Bounds on LiH₅⁶⁺ (regular octahedron, R = 3 bohr) carried over from other molecules

Two electrons move in the continuum around fixed nuclei: Li and H(1) are the poles of a regular octahedron with every edge R, and H(2), H(3), H(4) and H(5) go round its equator, where R = 3. In atomic units Ĥ = h₁ + h₂ + 1/r₁₂, with h = −∇²/2 − 3/r_Li − 1/r_H(1) − 1/r_H(2) − 1/r_H(3) − 1/r_H(4) − 1/r_H(5). Energies omit the nuclear repulsion, 8·1/3 + 4·3/3 + 2·1/4.243 + 3/4.243 ≈ 7.845. The point group is C4v, with Li at (0, 0, 1.59), H(1) at (0, 0, −2.65) and H(2) at (2.12, 0, −0.53) and the others placed by symmetry. How well do certified results for other charges and sizes bound the energy E of its lowest singlet and triplet, with no new integral?

Bounds are rounded outwards (lower ones down, upper ones up), with L/κ and its weighted sum rounded down and the cost of missing charge up. Percentages come from the printed numbers.

Let another molecule have the certified lower bound L, and fit on some of these centres when enlarged κ times. Scaling gives κT − ΣZ/r + 1/r₁₂ ≥ L/κ with its charges Z, where T is the kinetic energy. Averaging over equivalent placings shares those charges out. From a library of solved molecules of comparable charge and size, a linear program picks some, with weights w that use no more repulsion than Ĥ has (Σw ≤ 1), and leave a share t = 1 − Σwκ ≥ 0 of T. If charges totalling z are missing once w is rounded down, they and tT are bounded like a hydrogenic atom, which costs z²/t for singlets and 5z²/(8t) for triplets. Then E is at least Σ wL/κ less that cost. Each row names a molecule, its charges and the centres that it is put on, and κ is the first two centres' distance here over that in the molecule (rounded up if irrational). The linear program is run with molecules of up to two, five and then six centres, and a run is left out if it closes under a tenth of the remaining gap to the direct upper bound below.

singlets of diatomics | L | κ | Z at Li | Z at H(1) | Z at H(2) | L/κ | w
Be₂⁶⁺ (4, 4) on Li, H(2) | −18.805 | 3/2.5 = 1.2 | 4 | 0 | 1 | −15.671 | 0.04
Be₂⁶⁺ (4, 4) on H(1), H(2) | −18.805 | 3/2.5 = 1.2 | 0 | 4 | 1 | −15.671 | 0.25
Be₂⁶⁺ (4, 4) on H(2), H(3) | −18.805 | 3/2.5 = 1.2 | 0 | 0 | 2 | −15.671 | 0.35
weighted sum |  | 0.768 | 0.16 | 1 | 0.99 | −10.0295 | 0.64

With z = 2.84 + 4·0.01 and t = 0.232, E ≥ −10.0295 − 35.7518 = −45.7813.

singlets of up to six centres | L | κ | Z at Li | Z at H(1) | Z at H(2) | L/κ | w
He₄H₂⁸⁺ (2, 2, 2, 1, 2, 1) on Li, H(1), H(2), H(3), H(4), H(5) | −10.111 | 4.242641/3.535534 ≈ 1.2 | 2 | 2 | 1.5 | −8.426 | 0.469
He₄H₂⁸⁺ (2, 2, 2, 1, 2, 1) on H(2), H(4), H(3), Li, H(5), H(1) | −10.111 | 4.242641/3.535534 ≈ 1.2 | 1 | 1 | 2 | −8.426 | 0.061
BLi⁶⁺ (5, 3) on Li, H(2) | −24.434 | 3/2.5 = 1.2 | 5 | 0 | 0.75 | −20.362 | 0.23
weighted sum |  | 0.912 | 2.149 | 0.999 | 0.998 | −9.1491 | 0.76

With z = 0.851 + 0.001 + 4·0.002 and t = 0.088, E ≥ −9.1491 − 8.4046 = −17.5537. From above, the library's best singlet trial function for this shape, that of HeH₅⁵⁺ (2, 1, 1, 1, 1, 1) on Li, H(1), H(2), H(3), H(4), H(5), with κ = 1, has T ≤ 2.531, 1/r₁₂ ≤ 0.744 and Σ1/r ≥ 2.949 at Li, 0.559 at H(1) and 0.750 at H(2)/H(3)/H(4)/H(5), so E ≤ 2.531 + (0.744 − 3·2.949 − 0.559 − 4·0.750) ≤ −9.131.

triplets of diatomics | L | κ | Z at Li | Z at H(1) | Z at H(2) | L/κ | w
Be₂⁶⁺ (4, 4) on Li, H(2) | −18.805 | 3/2.5 = 1.2 | 4 | 0 | 1 | −15.671 | 0.58
weighted sum |  | 0.696 | 2.32 | 0 | 0.58 | −9.0892 | 0.58

With z = 0.68 + 1 + 4·0.42 and t = 0.304, E ≥ −9.0892 − 23.2106 = −32.2998.

triplets of up to six centres | L | κ | Z at Li | Z at H(1) | Z at H(2) | L/κ | w
He₄H₂⁸⁺ (2, 2, 2, 1, 2, 1) on Li, H(1), H(2), H(3), H(4), H(5) | −9.934 | 4.242641/3.535534 ≈ 1.2 | 2 | 2 | 1.5 | −8.279 | 0.418
He₄H₂⁸⁺ (2, 2, 2, 1, 2, 1) on H(2), H(4), H(3), Li, H(5), H(1) | −9.934 | 4.242641/3.535534 ≈ 1.2 | 1 | 1 | 2 | −8.279 | 0.163
NH⁶⁺ (7, 1) on Li, H(2) | −30.191 | 3/2.5 = 1.2 | 7 | 0 | 0.25 | −25.160 | 0.18
weighted sum |  | 0.9132 | 2.259 | 0.999 | 0.998 | −9.3389 | 0.761

With z = 0.741 + 0.001 + 4·0.002 and t = 0.0868, E ≥ −9.3389 − 4.0503 = −13.3892. From above, the library's best triplet trial function for this shape, that of HeH₅⁵⁺ (2, 1, 1, 1, 1, 1) on Li, H(1), H(2), H(3), H(4), H(5), with κ = 1, has T ≤ 2.501, 1/r₁₂ ≤ 0.353 and Σ1/r ≥ 2.369 at Li, 0.800 at H(1) and 0.814 at H(2)/H(3)/H(4)/H(5), so E ≤ 2.501 + (0.353 − 3·2.369 − 0.800 − 4·0.814) ≤ −8.309.

Solving this system directly shows the losses. In brackets is each bound's distance from the direct upper bound, relative to the ionization energy (the ion's ground energy, from a separate trial function, less this level's upper bound: −6.073 + 10.431 = 4.358 for ¹A₁, −6.073 + 8.847 = 2.774 for ³A₁):

spin | direct enclosure | direct, without electron repulsion | carried lower bounds | carried upper bound
singlet | [−10.432093, −10.431963] | −12.158 (40%) | −45.7813 (811%), −17.5537 (163%) | −9.131 (30%)
triplet | [−8.848218, −8.847666] | −9.314 (17%) | −32.2998 (845%), −13.3892 (164%) | −8.309 (19%)